Relaxation rate of a birth–death process with cooperative self-activation

A count n = 0, 1, 2, … rises by one at rate b(n) = 12 + 6n²/(n² + 36) (inflow + cooperative self-activation) and falls by one at rate d(n) = 0.1n(n − 1)(n − 2) + 0.2n(n + 5) (three-body loss + recombination with an excess partner). Bound the generator's gap Δ, with no cut-off on n.

Bounds are rounded outwards (lower ones down, upper ones up), and the constant B in Hardy's inequality is rounded up. Percentages come from the printed bounds.

For any observable f, the differences f(n+1) − f(n) decay under a tridiagonal matrix whose row n is −d(n), a(n) = b(n) + d(n+1), −b(n+1). Constants drop out, so its lowest level is Δ. A positive trial vector with successive ratios v(n) gives Chen's Barta-type bound Δ ≥ inf κ(n), κ = a(n) − d(n)/v(n−1) − b(n+1)v(n).
With v = 1, κ = (3n⁶ + 7n⁵ + 233n⁴ + 313n³ + 4944n² − 2124n + 13824)/[10(n² + 36)(n² + 2n + 37)], and runs 192/185, 43/37, 2, 231/65, 5.79, 8.66, …. Its least value is at n = 0, so Δ ≥ 192/185.

From π(n+1)/π(n) = b(n)/d(n+1), the equilibrium π runs 0.0019, 0.019, 0.083, 0.194, 0.267, 0.231, 0.133, 0.053, 0.015, 0.0031, …, with median 4. Hardy's inequality gives Δ ≥ 1/(4B), where B is the largest product of a tail's probability and the resistance Σ1/(πb) between it and the median. From the unrounded π, the largest on each side are 0.1043 × 1.344 for n ≤ 2 and 0.4347 × 0.2706 for n ≥ 5. So Δ ≥ 1/(4 × 0.141) ≥ 1.77.

To force κ ≥ x, take p(n) = b(n+1)v(n) from the pivots p(n) = a(n) − x − b(n)d(n)/p(n−1). Long values of b, d and a are shown to five digits, but used unrounded:
n | b | d | a | p at x = 5.2, rounded down | at 5.3, up
0 | 12 | 0 | 13.2 | 8 | 7.9
1 | 450/37 | 1.2 | 2768/185 | 7.93 | 7.82
2 | 12.6 | 2.8 | 18 | 8.35 | 8.19
3 | 13.2 | 5.4 | 22.8 | 9.06 | 8.8
4 | 180/13 | 9.6 | 388/13 | 9.97 | 9.45
5 | 882/61 | 16 | 39.659 | 11.2 | 9.88
6 | 15 | 25.2 | 52.8 | 13.8 | 9.25
7 | 1314/85 | 37.8 | 5938/85 | 22.3 | 1.39
8 | 15.84 | 54.4 | 91.44 | – | −533
As p(7) ≥ b(8), continue with v = 1. Then κ(8 + j) − 5.2 ≥ (3j⁶ + 151j⁵ + 3341j⁴ + 41201j³ + 295828j² + 1156500j + 1835280)/[10(j² + 16j + 100)(j² + 18j + 117)] ≥ 0, so Δ ≥ 5.2. The pivot −533 shows that a finite block has a level at or below 5.3, so Δ ≤ 5.3.

The same two tests, with x optimized:
pivots kept | tail v | Δ ≥ | Δ ≤ | width over the best upper bound | seconds
2 | 1 | 1.15 | 10.2 | 172% | 0.2
3 | 1 | 1.82 | 8.33 | 124% | 0.2
5 | 1 | 4.05 | 6.21 | 41% | 0.2
7 | 1 | 5.165 | 5.41 | 4.7% | 0.2
9 | 1 | 5.2632 | 5.2718 | 0.16% | 0.3
10 | 1 | 5.26550 | 5.26659 | 0.021% | 0.3
12 | 1 | 5.26578 | 5.26580 | <0.001% | 0.3

So 5.26578 ≤ Δ ≤ 5.26580, a width of under 0.001% of the upper bound. Hardy reaches 34% of that bound, and v = 1 reaches 20%. The test function n has ⟨b⟩/Var n ≈ 14.0/2.21, about 1.20 times that bound (uncertified).